Squares of differential operators for a quartic dispersion

(a) On the line, with p = −i d/dx, let H = p⁴ + (1/2)px²p + 6p² + x⁴ + 3x². Enclose E₀, the infimum of ⟨H⟩.
(b) As in (a), with H = p⁴ + px²p + 6p² + x⁴ + 3x².
(c) As in (a), with H = p⁴ + 6px²p + 6p² + x⁴ + 3x².

Bounds are rounded outwards (lower ones down, upper ones up). Gaps and percentages come from the rounded numbers as printed.

(a) H is real, so take ψ real. Products are reduced by parts: ∫fψψ′ = −½∫f′ψ², ∫fψ′ψ″ = −½∫f′ψ′² and ∫fψψ″ = ∫(½f″ψ² − fψ′²).

The squares
  ‖ψ″ − (1/4)x²ψ + (1/3)ψ‖² = ⟨p⁴ + (1/2)px²p − (2/3)p² + (1/16)x⁴ − (1/6)x² − 7/18⟩
  (15/16)‖x²ψ − (28/45)ψ‖² = ⟨(15/16)x⁴ − (7/6)x² + 49/135⟩
  (20/3)‖ψ′ + (4/5)xψ‖² = ⟨(20/3)p² + (64/15)x² − 16/3⟩
  (1/15)‖xψ‖² = ⟨(1/15)x²⟩
add up to ⟨H − 1447/270⟩, so E₀ ≥ 1447/270 > 5.359.

Mixing xψ′ into the squares does better:
  ‖ψ″ + x²ψ + (79/50)xψ′ + (31/50)ψ‖² = ⟨p⁴ + (1241/2500)px²p − (141/50)p² + x⁴ − (7/2)x² + 878/625⟩
  (9/2500)‖xψ′ + (17/3)ψ‖² = ⟨(9/2500)px²p + 119/1250⟩
  (441/50)‖ψ′ + (6/7)xψ‖² = ⟨(441/50)p² + (162/25)x² − 189/25⟩
  (1/50)‖xψ‖² = ⟨(1/50)x²⟩
These add up to ⟨H − 303/50⟩, so E₀ ≥ 303/50 = 6.06.

The state e^(−2x²/5) has ⟨p⁴⟩ = 12/25, ⟨px²p⟩ = 3/4, ⟨p²⟩ = 2/5, ⟨x⁴⟩ = 75/64 and ⟨x²⟩ = 5/8, so E₀ ≤ 12/25 + 3/8 + 12/5 + 75/64 + 15/8 = 10083/1600 < 6.302.

So 6.060 ≤ E₀ ≤ 6.302, a gap of 4.0% of the height above the least value of H's Weyl symbol (5.98). Numerically (uncertified) E₀ ≈ 6.2302. On the same scale the lower bounds 5.359 and 6.060 miss it by 15% and 2.8%, and the upper by 1.2%.

(b) The squares
  ‖ψ″ − (1/2)x²ψ + (2/3)ψ‖² = ⟨p⁴ + px²p − (4/3)p² + (1/4)x⁴ − (2/3)x² − 5/9⟩
  (3/4)‖x²ψ − (8/9)ψ‖² = ⟨(3/4)x⁴ − (4/3)x² + 16/27⟩
  (22/3)‖ψ′ + (9/11)xψ‖² = ⟨(22/3)p² + (54/11)x² − 6⟩
  (1/11)‖xψ‖² = ⟨(1/11)x²⟩
add up to ⟨H − 161/27⟩, so E₀ ≥ 161/27 > 5.962.

Mixing xψ′ into the squares does better:
  ‖ψ″ + x²ψ + (17/10)xψ′ + (7/10)ψ‖² = ⟨p⁴ + (89/100)px²p − (31/10)p² + x⁴ − (37/10)x² + 13/10⟩
  (11/100)‖xψ′ + (1/11)ψ‖² = ⟨(11/100)px²p − 1/110⟩
  (91/10)‖ψ′ + (6/7)xψ‖² = ⟨(91/10)p² + (234/35)x² − 39/5⟩
  (1/70)‖xψ‖² = ⟨(1/70)x²⟩
These add up to ⟨H − 358/55⟩, so E₀ ≥ 358/55 > 6.509.

The state e^(−2x²/5) has ⟨p⁴⟩ = 12/25, ⟨px²p⟩ = 3/4, ⟨p²⟩ = 2/5, ⟨x⁴⟩ = 75/64 and ⟨x²⟩ = 5/8, so E₀ ≤ 12/25 + 3/4 + 12/5 + 75/64 + 15/8 = 10683/1600 < 6.677.

So 6.509 ≤ E₀ ≤ 6.677, a gap of 2.7% of the height above the least value of H's Weyl symbol (6.13). Numerically (uncertified) E₀ ≈ 6.6260. On the same scale the lower bounds 5.962 and 6.509 miss it by 11% and 1.9%, and the upper by 0.83%.

(c) The squares
  ‖ψ″ − x²ψ + ψ‖² = ⟨p⁴ + 2px²p − 2p² + x⁴ − 2x² − 1⟩
  4‖xψ′‖² = ⟨4px²p⟩
  8‖ψ′ + (25/32)xψ‖² = ⟨8p² + (625/128)x² − 25/4⟩
  (15/128)‖xψ‖² = ⟨(15/128)x²⟩
add up to ⟨H − 29/4⟩, so E₀ ≥ 29/4 = 7.25.

Mixing xψ′ into the squares does better:
  ‖ψ″ + x²ψ + (14/5)xψ′ + (13/10)ψ‖² = ⟨p⁴ + (146/25)px²p − (27/5)p² + x⁴ − (29/5)x² + 1/20⟩
  (4/25)‖xψ′ + (3/8)ψ‖² = ⟨(4/25)px²p − 3/80⟩
  (57/5)‖ψ′ + (50/57)xψ‖² = ⟨(57/5)p² + (500/57)x² − 10⟩
  (8/285)‖xψ‖² = ⟨(8/285)x²⟩
These add up to ⟨H − 799/80⟩, so E₀ ≥ 799/80 > 9.98.

The state e^(−x²/2) has ⟨p⁴⟩ = 3/4, ⟨px²p⟩ = 3/4, ⟨p²⟩ = 1/2, ⟨x⁴⟩ = 3/4 and ⟨x²⟩ = 1/2, so E₀ ≤ 3/4 + 9/2 + 3 + 3/4 + 3/2 = 21/2 = 10.5.

So 9.98 ≤ E₀ ≤ 10.50, a gap of 7.2% of the height above the least value of H's Weyl symbol (7.24). Numerically (uncertified) E₀ ≈ 10.242. On the same scale the lower bounds 7.25 and 9.98 miss it by 41% and 3.6%, and the upper by 3.6%.